The anatomy of a DQG certificate for singlet dichlorocarbene (CCl₂), (14e, 10o)

The model geometry, chosen for the singlet, is C2v, with these bond lengths in Å: each C–Cl 1.72. Angle: Cl1–C–Cl2 109°. H is the Coulomb Hamiltonian of 14 electrons in the 10 natural orbitals of a ¹A₁ CASSCF/cc-pVDZ solution, with 13 inner orbitals (6 a₁, 1 a₂, 1 b₁, 5 b₂) kept full. This finite model is defined by its integrals in double precision, and its lower bounds say nothing about the continuum.

Orbitals (C2v labels; main atomic weights):
1 (a₁): nonbonding; Cl 3p 96%
2 (b₂): nonbonding; Cl 3p 99%
3 (a₂): nonbonding π; Cl 3p 100%
4 (b₁): π(C–Cl); Cl 3p 81%, C 2p 19%
5 (a₁): σ(C–Cl); Cl 3p 51%, C 2s 39%
6 (b₂): σ(C–Cl); Cl 3p 65%, C 2p 33%
7 (a₁): on C; C 2p 51%, C 2s 37%
8 (b₁): π*(C–Cl); C 2p 80%, Cl 3p 19%
9 (a₁): σ*(C–Cl); Cl 3p 38%, C 2p 35%
10 (b₂): σ*(C–Cl); C 2p 57%, Cl 3p 32%

The determinant Φ with occupations |2222222000⟩ lies at −956.7602 hartree. E is H's lowest singlet eigenvalue, in millihartree (mEh) from there, and −E will be called the correlation energy. Which spin and symmetry blocks of the D, Q and G conditions carry the lower bound, and which squares hold its slack?

Energy bounds are rounded outwards (lower ones down, upper ones up). The gaps and percentages that follow come from the printed numbers, except the channels' shares in Φ and Ψ, which are rounded to add up to 100%.

⟨H⟩ is linear in the one- and two-electron density matrices (the moments), so its minimum under conditions that every state obeys is a lower bound, here certified in interval arithmetic. The minimizing moments are called the optimum. With annihilators a, occupations n = a†a and their total N, ⟨B†B⟩ ≥ 0 for any linear combination B of monomials aa (D), a†a† (Q) or a†a (G). For aaa (T1) or a†aa (T2), the three-electron terms cancel in ⟨B†B + BB†⟩ ≥ 0. T2′ is ⟨B†B + CC†⟩ ≥ 0, where C is of type a†aa and B adds single annihilators to it. The moments are spin-invariant, and obey the sum rules ⟨X(N − 14)⟩ = ⟨XS_z⟩ = 0 for X = 1 or a†a. So the 14 electrons form 28 singlet and 63 triplet pairs, and the 6 holes 6 and 9. The singlet operators are P(p,q) = (a_p↑a_q↓ + a_q↑a_p↓)/√2, P(p,p) = a_p↑a_p↓ and C(p,q) = (a†_p↑a_q↑ + a†_p↓a_q↓)/√2, and the triplets are represented by R(p,q) = a_p↑a_q↑ and M(p,q) = a†_p↑a_q↓. Each condition thus splits into a singlet and a triplet channel, which are matrices with a row for each operator.

Full CI (1,294 ¹A₁ functions) gives a state Ψ with the leading weights |2222222000⟩ 0.923, |2222220200⟩ 0.021, |2221212101⟩ 0.0061, |2222112011⟩ 0.0049, |2222211011⟩ 0.0037, |2212212110⟩ 0.0037 and occupations 1.998, 1.998, 1.989, 1.980, 1.975, 1.968, 1.934, 0.082, 0.040, 0.037. Ψ proves E ≤ −85.340 and is numerically exact, so a lower bound's gap to that is its own slack. DQG gives E ≥ −94.69 in 0.6 s, a gap of 9.35 mEh, or 11% of the correlation energy.

The multipliers found write H − L = Σ w B†B, with L the bound and w ≥ 0 in mEh, up to the sum rules and the spin average. So in Φ the squares add up to −L = 94.69 mEh. These are the largest, with the leading terms of each normalized B (all such details are uncertified).
block | terms of B that annihilate Φ | its other terms | w | ⟨B†B⟩ in Φ | product
G singlet A₁ | 0.56 C(6,10) + 0.54 C(5,9) − 0.33 C(4,8) + … | −0.19 C(7,7) − 0.11 C(8,4) + 0.11 C(10,6) + 0.10 C(3,3) + 0.10 C(9,5) + … | 1045 | 0.039 | 40.8
Q singlet A₁ | 0.58 P†(5,7) + 0.58 P†(7,7) + 0.41 P†(5,5) + … | 0.15 P†(8,8) + 0.08 P†(10,10) + 0.03 P†(9,9) | 618 | 0.030 | 18.5
G singlet B₂ | 0.50 C(6,9) − 0.31 C(7,10) − 0.30 C(3,8) + … | −0.07 C(8,3) + 0.06 C(9,6) − 0.05 C(10,7) + 0.02 C(10,1) − 0.02 C(9,2) + … | 866 | 0.012 | 10.4
G triplet A₁ | 0.70 M(5,9) + 0.44 M(6,10) − 0.29 M(4,8) + … | −0.08 M(9,5) − 0.07 M(10,6) + 0.04 M(9,7) + 0.03 M(8,4) + … | 294 | 0.015 | 4.41
That is 78% of the sum.

In Ψ they add up to the gap, and the bound would be exact if every B annihilated Ψ. These are the largest there.
block | terms of B that annihilate Φ | its other terms | w | ⟨B†B⟩ in Ψ | product
Q singlet A₁ | 0.58 P†(5,7) + 0.58 P†(7,7) + 0.41 P†(5,5) + … | 0.15 P†(8,8) + 0.08 P†(10,10) + 0.03 P†(9,9) | 618 | 0.0013 | 0.803
G triplet A₁ | 0.60 M(5,7) + 0.40 M(7,7) + 0.31 M(5,5) + … | −0.02 M(10,6) − 0.01 M(9,5) + 0.01 M(8,4) + … | 558 | 0.0014 | 0.781
G singlet B₂ | 0.50 C(6,9) − 0.31 C(7,10) − 0.30 C(3,8) + … | −0.07 C(8,3) + 0.06 C(9,6) − 0.05 C(10,7) + 0.02 C(10,1) − 0.02 C(9,2) + … | 866 | 0.00082 | 0.710
G singlet A₁ | 0.56 C(6,10) + 0.54 C(5,9) − 0.33 C(4,8) + … | −0.19 C(7,7) − 0.11 C(8,4) + 0.11 C(10,6) + 0.10 C(3,3) + 0.10 C(9,5) + … | 1045 | 0.00066 | 0.690
That is 32% of the sum.

Each channel's share of those two sums, over all its squares before rounding, and the bound without it:
channel | rows | in Φ | in Ψ | E ≥ without it | factor on the gap
D singlet | 55 | 4% | 3% | −96.19 | ×1.16
D triplet | 45 | < 1% | < 1% | −94.69 | ×1.00
Q singlet | 55 | 28% | 18% | −116.7 | ×3.35
Q triplet | 45 | 2% | 13% | −100.91 | ×1.67
G singlet | 100 | 59% | 47% | −329 | ×26.1
G triplet | 100 | 7% | 19% | −102.62 | ×1.85

Without the G singlet, the optimum violates G, for example on orbitals 4 [π(C–Cl)], 6 [σ(C–Cl)], 7 [on C], 8 [π*(C–Cl)] and 9, 10 [σ*(C–Cl)]. Take B₁ = a†₈↓a₄↓, B₂ = a†₆↑a₁₀↑ and B₃ = a†₇↓a₉↓.
rounded mean of | Ψ | optimum
B₁†B₁ = n₄↓(1−n₈↓) = n₄↓ − n₄↓n₈↓ | 0.959 | 0.837
B₂†B₂ = (1−n₆↑)n₁₀↑ = n₁₀↑ − n₆↑n₁₀↑ | 0.011 | 0.067
B₃†B₃ = (1−n₇↓)n₉↓ = n₉↓ − n₇↓n₉↓ | 0.005 | 0.036
B₁†B₂ = a†₄↓a₈↓a†₆↑a₁₀↑ = a†₄↓a†₆↑a₁₀↑a₈↓ | 0.042 | 0.228
B₁†B₃ = a†₄↓a₈↓a†₇↓a₉↓ = a†₄↓a†₇↓a₉↓a₈↓ | −0.029 | −0.193
B₂†B₃ = a†₁₀↑a₆↑a†₇↓a₉↓ = −a†₇↓a†₁₀↑a₉↓a₆↑ | −0.004 | 0.004
For B = B₁ − 2B₂ + 2B₃, the last column gives ⟨B†B⟩ = 0.837 + 4×0.067 + 4×0.036 − 4×0.228 − 4×0.193 − 8×0.004 = −0.467, against 0.771 in Ψ.

Without the Q singlet, the optimum violates Q, for example on orbitals 7 [on C] and 8 [π*(C–Cl)]. Take B₁ = a†₈↑a†₈↓ and B₂ = a†₇↑a†₇↓.
rounded mean of | Ψ | optimum
B₁†B₁ = (1−n₈↑)(1−n₈↓) = 1 − n₈↑ − n₈↓ + n₈↑n₈↓ | 0.948 | 0.909
B₂†B₂ = (1−n₇↑)(1−n₇↓) = 1 − n₇↑ − n₇↓ + n₇↑n₇↓ | 0.025 | 0.009
B₁†B₂ = a₈↓a₈↑a†₇↑a†₇↓ = a†₇↑a†₇↓a₈↓a₈↑ | −0.142 | −0.177
In the last column the cross term's size exceeds the Cauchy–Schwarz limit √(0.909×0.009) = 0.090. For B = B₁ + 4B₂, ⟨B†B⟩ = 0.909 + 16×0.009 − 8×0.177 = −0.363, against 0.212 in Ψ.

Without the G triplet, the optimum violates G, for example on orbitals 5 [σ(C–Cl)] and 7 [on C]. Take B₁ = a†₇↑a₅↓, B₂ = a†₇↑a₇↓ and B₃ = a†₅↑a₇↓.
rounded mean of | Ψ | optimum
B₁†B₁ = n₅↓(1−n₇↑) = n₅↓ − n₅↓n₇↑ | 0.030 | 0.028
B₂†B₂ = (1−n₇↑)n₇↓ = n₇↓ − n₇↑n₇↓ | 0.008 | 0.010
B₃†B₃ = (1−n₅↑)n₇↓ = n₇↓ − n₅↑n₇↓ | 0.010 | 0.006
B₁†B₂ = (1 − n₇↑)a†₅↓a₇↓ | −0.005 | −0.010
B₁†B₃ = a†₅↓a₇↑a†₅↑a₇↓ = −a†₅↑a†₅↓a₇↓a₇↑ | −0.007 | −0.016
B₂†B₃ = −n₇↓a†₅↑a₇↑ | −0.005 | −0.011
For B = B₁ + B₂ + B₃, the last column gives ⟨B†B⟩ = 0.028 + 0.010 + 0.006 − 2×0.010 − 2×0.016 − 2×0.011 = −0.030, against 0.014 in Ψ.

Without the Q triplet, the optimum violates Q, for example on orbitals 4 [π(C–Cl)] and 8 [π*(C–Cl)]. For B = a†₄↑a†₈↑, B†B = (1−n₄↑)(1−n₈↑) = 1 − n₄↑ − n₈↑ + n₄↑n₈↑ has the rounded mean 0.000 in Ψ, but −0.003 in that optimum.

Without the D singlet, the optimum violates D, for example on orbitals 7 [on C], 8 [π*(C–Cl)] and 10 [σ*(C–Cl)]. Take B₁ = a₇↓a₇↑, B₂ = a₈↓a₈↑ and B₃ = a₁₀↓a₁₀↑.
rounded mean of | Ψ | optimum
B₁†B₁ = n₇↑n₇↓ | 0.959 | 0.947
B₂†B₂ = n₈↑n₈↓ | 0.030 | 0.044
B₃†B₃ = n₁₀↑n₁₀↓ | 0.008 | 0.009
B₁†B₂ = a†₇↑a†₇↓a₈↓a₈↑ | −0.142 | −0.162
B₁†B₃ = a†₇↑a†₇↓a₁₀↓a₁₀↑ | −0.052 | −0.078
B₂†B₃ = a†₈↑a†₈↓a₁₀↓a₁₀↑ | 0.010 | −0.002
For B = B₁ + 3B₂ + 4B₃, the last column gives ⟨B†B⟩ = 0.947 + 9×0.044 + 16×0.009 − 6×0.162 − 8×0.078 − 24×0.002 = −0.157, against 0.329 in Ψ.

Dropping a single symmetry block of G gives these lower bounds, and factors on the gap.
symmetry | rows | singlet | triplet
A₁ | 30 | −316 (×24.7) | −101.31 (×1.71)
A₂ | 20 | −95.80 (×1.12) | −94.80 (×1.01)
B₁ | 22 | −96.37 (×1.18) | −94.79 (×1.01)
B₂ | 28 | −147.2 (×6.62) | −95.34 (×1.07)

Adding three-index channels to DQG, one at a time:
added | rows | E ≥ | gap closed | seconds
T1 doublet | 330 | −91.46 | 35% | 1.3
T1 quartet | 120 | −93.85 | 9.0% | 0.8
T2′ doublet | 1010 | −85.794 | 95% | 9.9
T2′ quartet | 450 | −89.66 | 54% | 1.4
all four | 1910 | −85.794 | 95% | 11